A one-dimensional complex A₃BC with contact forces

The real line holds three bosons A of mass 1 and charge −1, one particle B of mass 1 and charge 1 and one particle C of mass 9 and charge 6. H = Σpᵢ²/2mᵢ + Σgᵢⱼδ(xᵢ − xⱼ) over ten pairs (ħ = 1), with the charges' products g(AA) = 1, g(AB) = −1, g(AC) = −6 and g(BC) = 6. Is A₃BC stable, and where is the bottom E of its spectrum?

Decimal bounds are rounded outwards (lower ones down, upper ones up). Percentages come from the printed bounds.

A pair of reduced mass μ has the cusp exp(−κ|x|), with κ = −μg: κ(AA) = −1 × 1/2 = −1/2, κ(AB) = 1 × 1/2 = 1/2, κ(AC) = 6 × 9/10 = 27/5 and κ(BC) = −6 × 9/10 = −27/5. So AB is bound at −½ × 1/2 × 1 = −1/4 and AC is bound at −½ × 27/5 × 6 = −81/5.

Hall–Post: the internal kinetic energy is the sum of the pairs' relative ones with weights (mᵢ + mⱼ)/13, and each weight divides that pair's energy. Dropping the AA and BC repulsion leaves E ≥ −3 × (1/4)/(2/13) − 3 × (81/5)/(10/13) = −13611/200 = −68.0550.

Barta: E is at least the least Hψ/ψ of any positive ψ. The product ψ of the ten cusps cancels every δ, and decays in each gap at the rate a = Σκ of the pairs spanning it. With vᵢ = −∂ᵢ ln ψ/mᵢ, the ten orderings up to reflection have
ordering | a | v | Hψ/ψ = −Σ½mv²
AAABC | 49/10, 54/5, 177/10, 54/5 | −49/10, −59/10, −69/10, 69/10, 6/5 | −167/2
AAACB | 49/10, 54/5, 177/10, −39/10 | −49/10, −59/10, −69/10, 12/5, −39/10 | −4337/50
AABAC | 49/10, 54/5, 49/10, 54/5 | −49/10, −59/10, 59/10, −59/10, 6/5 | −707/10
AABCA | 49/10, 54/5, 49/10, 49/10 | −49/10, −59/10, 59/10, 0, 49/10 | −2941/50
AACAB | 49/10, 54/5, 0, −39/10 | −49/10, −59/10, 6/5, 39/10, −39/10 | −511/10
AACBA | 49/10, 54/5, 0, 49/10 | −49/10, −59/10, 6/5, −49/10, 49/10 | −599/10
ABAAC | 49/10, 0, 49/10, 54/5 | −49/10, 49/10, −49/10, −59/10, 6/5 | −599/10
ABACA | 49/10, 0, 49/10, 49/10 | −49/10, 49/10, −49/10, 0, 49/10 | −2401/50
ACAAB | 49/10, 49/10, 0, −39/10 | −49/10, 0, 49/10, 39/10, −39/10 | −1961/50
BAAAC | −39/10, 0, 49/10, 54/5 | 39/10, −39/10, −49/10, −59/10, 6/5 | −511/10
The least value, in AAACB, proves E ≥ −4337/50 = −86.7400. The rate between B and A₃C is −39/10, so ψ is not normalizable and is no trial state.

The v need not be a gradient. Squaring ∂ᵢ + mᵢvᵢ proves E ≥ −max Σ½mv² whenever the separation speeds of two neighbours, before and after their exchange, add up to at least −2g: −2 for AA, 2 for AB, 12 for AC and −12 for BC. The optimum rounds to this, with v reversed and negated in mirror images.
ordering | v | Σ½mv²
AAABC | −1.6, −2.6, −3.6, 7.79, 0 | 41.48205
AAACB | −3.5, −4.5, −5.5, 1.5, 0 | 41.5
AABAC | −3.16, −4.16, 3.69, −5.7, 1.04 | 41.56585
AABCA | −2.6, −3.6, 6.19, −0.53, 4.73 | 41.46855
AACAB | −4.5, −5.5, 0.5, 5.5, 0.04 | 41.5008
AACBA | −4.23, −5.23, 1.05, −3.73, 3.73 | 41.49705
ABAAC | −3.98, 1.46, −4.39, −5.39, 1.36 | 41.4713
ABACA | −4.16, 2.28, −5.51, 0.21, 5.46 | 41.5363
ACAAB | −5.5, −0.5, 5.5, 4.5, 0.06 | 41.5018
BAAAC | −0.06, −3.5, −4.5, −5.5, 1.5 | 41.5018
In AACAB, for instance, AA has 2 × (−1) = −2, AC has 6 + 6 = 12 with ACAAB, CA has 5 + 7 = 12 with AAACB and AB has −5.46 + 7.46 = 2 with AACBA. Hence E ≥ −41.56585.

For an upper bound, let the rate in a gap depend freely on the two groups that it separates: a = 4.8 for A–A₂BC, 0.01 for B–A₃C, 15.3 for C–A₃B, 10 for A₂–ABC, 4.8 for AB–A₂C, 9.9 for AC–A₂B and 15.3 for BC–A₃.
ordering | probability | v | Σ½mv² | contacts Σga
AAABC | 0.0001 | −4.8, −5.2, −5.3, 0, 1.7 | 52.09 | 4.8 + 10 − 15.3 + 91.8 = 91.3
AAACB | 0.1185 | −4.8, −5.2, −5.3, 1529/900, 0.01 | 52.07 | 4.8 + 10 − 91.8 + 0.06 = −76.94
AABAC | 0.0001 | −4.8, −5.2, 0.1, −5.4, 1.7 | 52.63 | 4.8 − 10 − 9.9 − 91.8 = −106.9
AABCA | 0.0004 | −4.8, −5.2, 0.1, 17/30, 4.8 | 38.01 | 4.8 − 10 + 59.4 − 28.8 = 25.4
AACAB | 0.3778 | −4.8, −5.2, 26/45, 4.79, 0.01 | 38.01 | 4.8 − 60 − 28.8 − 0.01 = −84.01
AACBA | 0.0008 | −4.8, −5.2, 26/45, 0, 4.8 | 38.06 | 4.8 − 60 + 28.8 − 4.8 = −31.2
ABAAC | 0.0002 | −4.8, 0, −5.1, −5.4, 1.7 | 52.11 | −4.8 − 4.8 + 9.9 − 91.8 = −91.5
ABACA | 0.0008 | −4.8, 0, −5.1, 17/30, 4.8 | 37.49 | −4.8 − 4.8 − 59.4 − 28.8 = −97.8
ACAAB | 0.3816 | −4.8, −17/30, 5.1, 4.79, 0.01 | 37.44 | −28.8 − 59.4 + 4.8 − 0.01 = −83.41
BAAAC | 0.1197 | −0.01, −4.79, −5.1, −5.4, 1.7 | 52.06 | −0.01 + 4.8 + 9.9 − 91.8 = −77.11
The unrounded entries give E ≤ −40.8859, and sums of 3, 8 and 24 such functions, with identical particles told apart and then symmetrized, give −41.0286, −41.0835 and −41.1167 (2.2 s).

Against E ≤ −41.1167, relative gaps are 66% for Hall–Post, 111% for Barta and 0.94% for the unrounded v, whose bound is −41.5012 (20 ms). Dropping the AA repulsion lowers that to −48.834. Dropping the BC repulsion lowers that to −44.142.

The same bound on the fragments gives thresholds of at least −41.5000 for B + A₃C, at least −30.2125 for AB + A₂C, at least −29.9625 for A + A₂BC, at least −16.6445 for AC + A₂B, at least −16.2001 for A₂ + ABC, at least −0.5736 for C + A₃B and 0 for BC + A₃. The upper bound is not below the value for B + A₃C, so stability is left open.